Handy–Bessis bounds for the potential 2x⁴ − 2.4x² on −2 < x < 2

A particle is held in −2 < x < 2 by hard walls, where ψ = 0. It has H = p² + V, with V = 2x⁴ − 2.4x² and ħ = 2m = 1. V has local minima of −0.720 at x ≈ ±0.775; a local maximum of 0 at x = 0. Bound the lowest level, E₀.

Bounds, including derived ones, are rounded outwards (lower ones down, upper ones up). Widths and widening factors come from the printed numbers.

The lowest state has no node, so μₜ = ∫xᵗψ dx are the moments of a positive measure. For a test function h, (H − E)h = R with
  R = −h″ + (2x⁴ − 2.4x² − E)h.
At E = E₀, ∫Rψ dx = −σh(−2) − σh(2), where σ = |ψ′| at x = 2. Taking h = xᵗ for even t gives
  2μₜ₊₄ − 2.4μₜ₊₂ − Eμₜ − t(t − 1)μₜ₋₂ + 2σ·2ᵗ = 0
With μ₀ = 1, in terms of E, μ₂ and μ₄,
  σ = 0.5E + 1.2μ₂ − μ₄
  μ₆ = 1 − 2E − 4.8μ₂ + 0.5Eμ₂ + 5.2μ₄
  μ₈ = 1.2 − 10.4E − 18.96μ₂ + 0.6Eμ₂ + 22.24μ₄ + 0.5Eμ₄
  μ₁₀ = 1.44 − 43.98E − E² − 99.552μ₂ − 1.68Eμ₂ + 0.25E²μ₂ + 105.688μ₄ + 3.2Eμ₄
  μ₁₂ = (74320 − 590440E − 16000E² − 1402656μ₂ + 6260Eμ₂ + 1500E²μ₂ + 1321064μ₄ + 37400Eμ₄ + 625E²μ₄)/2500

Their Hankel matrix must be positive, also when weighted by 4 − x². For instance,
  μ₂μ₆ − μ₄² = μ₂ − 2Eμ₂ − 4.8μ₂² + 0.5Eμ₂² + 5.2μ₂μ₄ − μ₄² ≥ 0
  μ₄μ₈ − μ₆² = −1 + 4E − 4E² + 9.6μ₂ − 20.2Eμ₂ + 2E²μ₂ − 9.2μ₄ + 10.4Eμ₄ − 23.04μ₂² + 4.8Eμ₂² − 0.25E²μ₂² + 30.96μ₂μ₄ − 4.6Eμ₂μ₄ − 4.8μ₄² + 0.5Eμ₄² ≥ 0
Where that fails, some h has R > 0 and is not negative at a wall, which the integral above forbids at E₀. At E = −0.2,
  h = −x² + 4.2
  h″ = −2
  R = −2x⁶ + 10.8x⁴ − 10.28x² + 2.84
R is positive for −2 < x < 2, with minimum 0.12 at x ≈ ±0.751. As h > 0 too, the local energy E + R/h exceeds E, and E₀ > −0.2 (Barta).
At E = 0.51,
  h = x¹⁰ − 16x⁸ + 88x⁶ − 158.6x⁴ − 204x² + 797
  h″ = 90x⁸ − 896x⁶ + 2640x⁴ − 1903.2x² − 408
  R = 2x¹⁴ − 34.4x¹² + 213.89x¹⁰ − 610.24x⁸ + 823.76x⁶ − 475.514x⁴ + 94.44x² + 1.53
R is positive for −2 < x < 2, with minimum 0.68 at x ≈ ±0.739. Also h > 0, so E₀ > 0.51.
At E = 1.2,
  h = −x⁴ + 8x² − 15
  h″ = −12x² + 16
  R = −2x⁸ + 18.4x⁶ − 48x⁴ + 38.4x² + 2
R is positive for −2 < x < 2, with minimum 1.8 at x ≈ ±1.37. Here h(2) = 1, and h changes sign at x ≈ ±1.73. Kept only where h < 0, so that hR < 0, the test function is a trial state of energy below E, so E₀ < 1.2.
At E = 0.54,
  h = −x¹⁰ + 15x⁸ − 79.3x⁶ + 139x⁴ + 180.4x² − 686
  h″ = −90x⁸ + 840x⁶ − 2379x⁴ + 1668x² + 360.8
  R = −2x¹⁴ + 32.4x¹² − 194.06x¹⁰ + 550.22x⁸ − 769.978x⁶ + 498.98x⁴ − 119.016x² + 9.64
R is positive for −2 < x < 2, with minimum 0.43 at x ≈ ±0.432. Here h(2) = 0.4, and h changes sign just inside the walls, so E₀ < 0.54.
The table has the best bounds found as more moments are used, each with an exactly checked h. Diagonalization guides the search for E. The interval's width is relative to the first excitation energy, E₁ − E₀ ≈ 2.40.

moments up to | largest parity block | E₀ | width | seconds
x⁴ | 2 | ≥ −0.8 | — | 0.03
x⁶ | 2 | ≥ −0.2 | — | 0.04
x⁸ | 3 | [−0.1, 1.02] | 0.47 | 0.05
x¹⁰ | 3 | [0.10, 0.94] | 0.35 | 0.04
x¹² | 4 | [0.46, 0.71] | 0.10 | 0.05
x¹⁴ | 4 | [0.515, 0.539] | 0.010 | 0.08
x¹⁶ | 5 | [0.515, 0.537] | 0.0092 | 0.07
x²⁰ | 6 | [0.52752, 0.52772] | 8.3×10⁻⁵ | 0.08
x²⁴ | 7 | [0.527622, 0.527655] | 1.4×10⁻⁵ | 0.07
x²⁸ | 8 | [0.52763630, 0.52763700] | 2.9×10⁻⁷ | 0.1

With moments up to x¹²: leaving out the matrix weighted by 4 − x² widens the interval to [0.10, 0.72], by a factor of 2.5.

Let E* be the lowest level for odd states. With test functions x h, and now μₜ = ∫xᵗ x ψ dx and σ = x |ψ′| at x = 2,
  R = −h″ − 2x⁻¹h′ + (2x⁴ − 2.4x² − E)h
  2μₜ₊₄ − 2.4μₜ₊₂ − Eμₜ − t(t + 1)μₜ₋₂ + 2σ·2ᵗ = 0
  σ = 0.5E + 1.2μ₂ − μ₄
  μ₆ = 3 − 2E − 4.8μ₂ + 0.5Eμ₂ + 5.2μ₄
  μ₈ = 3.6 − 10.4E − 14.96μ₂ + 0.6Eμ₂ + 22.24μ₄ + 0.5Eμ₄
At E = 2.83,
  h = x¹⁰ − 14x⁸ + 60x⁶ − 10x⁴ − 552x² + 1090
  h′ = 10x⁹ − 112x⁷ + 360x⁵ − 40x³ − 1104x
  h″ = 90x⁸ − 784x⁶ + 1800x⁴ − 120x² − 1104
  R = 2x¹⁴ − 30.4x¹² + 150.77x¹⁰ − 234.38x⁸ − 241.8x⁶ + 1013.1x⁴ − 853.84x² + 227.3
R is positive for −2 < x < 2, with minimum 6.5 at x ≈ ±1.52. Also h > 0, so E* > 2.83.
At E = 3,
  h = −x¹⁰ + 12x⁸ − 48x⁶ + 30x⁴ + 278x² − 567
  h′ = −10x⁹ + 96x⁷ − 288x⁵ + 120x³ + 556x
  h″ = −90x⁸ + 672x⁶ − 1440x⁴ + 360x² + 556
  R = −2x¹⁴ + 26.4x¹² − 121.8x¹⁰ + 249.2x⁸ − 236x⁶ + 124.8x⁴ − 73.2x² + 33
R is positive for −2 < x < 2, with minimum 0.40 at x ≈ ±0.997. Here h(2) = 1, and h changes sign at x ≈ ±1.97, so E* < 3.
Moments up to x²⁸ put E* in [2.92702391, 2.92702411], and E* − E₀ in [2.39938691, 2.39938781].